Energy bounds for the spin-½ XX–Heisenberg chain with bonds from the substitution A → AAB, B → AAA

An infinite chain has spins Sₙ of length ½ (ħ = 1). A bond of type A adds 0.5 (SˣₙSˣₙ₊₁ + SʸₙSʸₙ₊₁) to H, and one of type B adds Sₙ·Sₙ₊₁. The letters are those of the infinite word that A → AAB, B → AAA generates. Bound the ground-state energy per site, e.

Bounds are rounded outwards (lower ones down, upper ones up). Gaps come from the printed bounds.

The word begins AABAABAAAAABAABAAAAABAAB. The letter counts transform by [[2, 3], [1, 0]], with leading eigenvalue 3, so A and B have frequencies 3/4 and 1/4. Counting longer words in the substituted ones gives theirs likewise. Share each term equally among the windows of three spins that hold it. H is the sum of the windows' operators, so e is at least the mean of their lowest levels.

bonds | frequency | operator | lowest level
AA | 1/2 | 0.25 (Sˣ₁Sˣ₂ + Sʸ₁Sʸ₂) + 0.25 (Sˣ₂Sˣ₃ + Sʸ₂Sʸ₃) | −√2/8 ≈ −0.1768
AB | 1/4 | 0.25 (Sˣ₁Sˣ₂ + Sʸ₁Sʸ₂) + 0.5 S₂·S₃ | −0.3906
BA | 1/4 | 0.5 S₁·S₂ + 0.25 (Sˣ₂Sˣ₃ + Sʸ₂Sʸ₃) | −0.3906

So e ≥ −0.2837.

On four spins equal shares give −0.2902. Shares may depend on the word, if they still add up along the chain. These optimized and rounded ones do better:

bonds | frequency | operator | lowest level
AAA | 1/4 | 0.1 (Sˣ₁Sˣ₂ + Sʸ₁Sʸ₂) + 0.3 (Sˣ₂Sˣ₃ + Sʸ₂Sʸ₃) + 0.1 (Sˣ₃Sˣ₄ + Sʸ₃Sʸ₄) | −√13/20 ≈ −0.18028
AAB | 1/4 | 0.1 (Sˣ₁Sˣ₂ + Sʸ₁Sʸ₂) + 0.4 (Sˣ₂Sˣ₃ + Sʸ₂Sʸ₃) + 0.5 S₃·S₄ | −0.46106
ABA | 1/4 | 0 | 0
BAA | 1/4 | 0.5 S₁·S₂ + 0.4 (Sˣ₂Sˣ₃ + Sʸ₂Sʸ₃) + 0.1 (Sˣ₃Sˣ₄ + Sʸ₃Sʸ₄) | −0.46106

So e ≥ −0.2756.

On five spins equal shares give −0.2735. These optimized and rounded ones do better:

bonds | frequency | operator | lowest level
AAAA | 1/6 | 0.08 (Sˣ₁Sˣ₂ + Sʸ₁Sʸ₂) + 0.18 (Sˣ₂Sˣ₃ + Sʸ₂Sʸ₃) + 0.16 (Sˣ₃Sˣ₄ + Sʸ₃Sʸ₄) + 0.08 (Sˣ₄Sˣ₅ + Sʸ₄Sʸ₅) | −(4 + √161)/100 ≈ −0.1669
AAAB | 1/12 | 0.08 (Sˣ₁Sˣ₂ + Sʸ₁Sʸ₂) + 0.24 (Sˣ₂Sˣ₃ + Sʸ₂Sʸ₃) + 0.14 (Sˣ₃Sˣ₄ + Sʸ₃Sʸ₄) + 0.18 S₄·S₅ | −0.2700
AABA | 1/4 | 0.02 (Sˣ₁Sˣ₂ + Sʸ₁Sʸ₂) + 0.14 (Sˣ₂Sˣ₃ + Sʸ₂Sʸ₃) + 0.32 S₃·S₄ + 0.14 (Sˣ₄Sˣ₅ + Sʸ₄Sʸ₅) | −0.2732
ABAA | 1/4 | 0.14 (Sˣ₁Sˣ₂ + Sʸ₁Sʸ₂) + 0.32 S₂·S₃ + 0.14 (Sˣ₃Sˣ₄ + Sʸ₃Sʸ₄) + 0.02 (Sˣ₄Sˣ₅ + Sʸ₄Sʸ₅) | −0.2732
BAAA | 1/12 | 0.18 S₁·S₂ + 0.14 (Sˣ₂Sˣ₃ + Sʸ₂Sʸ₃) + 0.22 (Sˣ₃Sˣ₄ + Sʸ₃Sʸ₄) + 0.08 (Sˣ₄Sˣ₅ + Sʸ₄Sʸ₅) | −0.2609
BAAB | 1/6 | 0.18 S₁·S₂ + 0.2 (Sˣ₂Sˣ₃ + Sʸ₂Sʸ₃) + 0.2 (Sˣ₃Sˣ₄ + Sʸ₃Sʸ₄) + 0.18 S₄·S₅ | −0.3208

So e ≥ −0.2622.

From above, cut the chain into blocks in symmetrized ground states, so that cut bonds average to zero. For example, open blocks have ground energies −0.250 for A, −0.750 for B, −0.559 for AAA, −1.025 for AAB and −0.873 for ABA. Optimized cuts give e ≤ −0.229 for blocks of up to 2 spins, −0.242 for 4, −0.2466 for 6, −0.2480 for 8, −0.2495 for 10, −0.2501 for 12 and −0.2510 for 14. With up to six, the main blocks are ABAAB (33% of the spins), BAAB (28%) and AAA (22%). After 6 substitutions A and B become blocks of 729 and 729 spins that tile the chain with the frequencies of A and B. On them, matrix-product states of bond dimension 16 have energies of at most −184.76 and −184.76, so the mean energy over the mean length gives e ≤ −0.2534.

In the optimized lower bounds below, each window may pass to the next any operator on their common spins, which can beat the shares printed above. A gap is the distance to −0.2534, as a fraction of |e| ≈ 0.2534.

spins | words | equal shares | gap | optimized | gap | time
3 | 3 | −0.2837 | 12% | −0.2837 | 12% | 0.1 s
4 | 4 | −0.2902 | 15% | −0.275 | 8.5% | 0.2 s
5 | 6 | −0.2735 | 7.9% | −0.2614 | 3.2% | 0.6 s
6 | 8 | −0.275 | 8.5% | −0.2601 | 2.6% | 1 s
7 | 9 | −0.268 | 5.8% | −0.2562 | 1.1% | 14 s

Hence −0.2562 ≤ e ≤ −0.2534. The lower bound comes from the optimized windows of seven spins in this table, by a separate certificate that is not printed.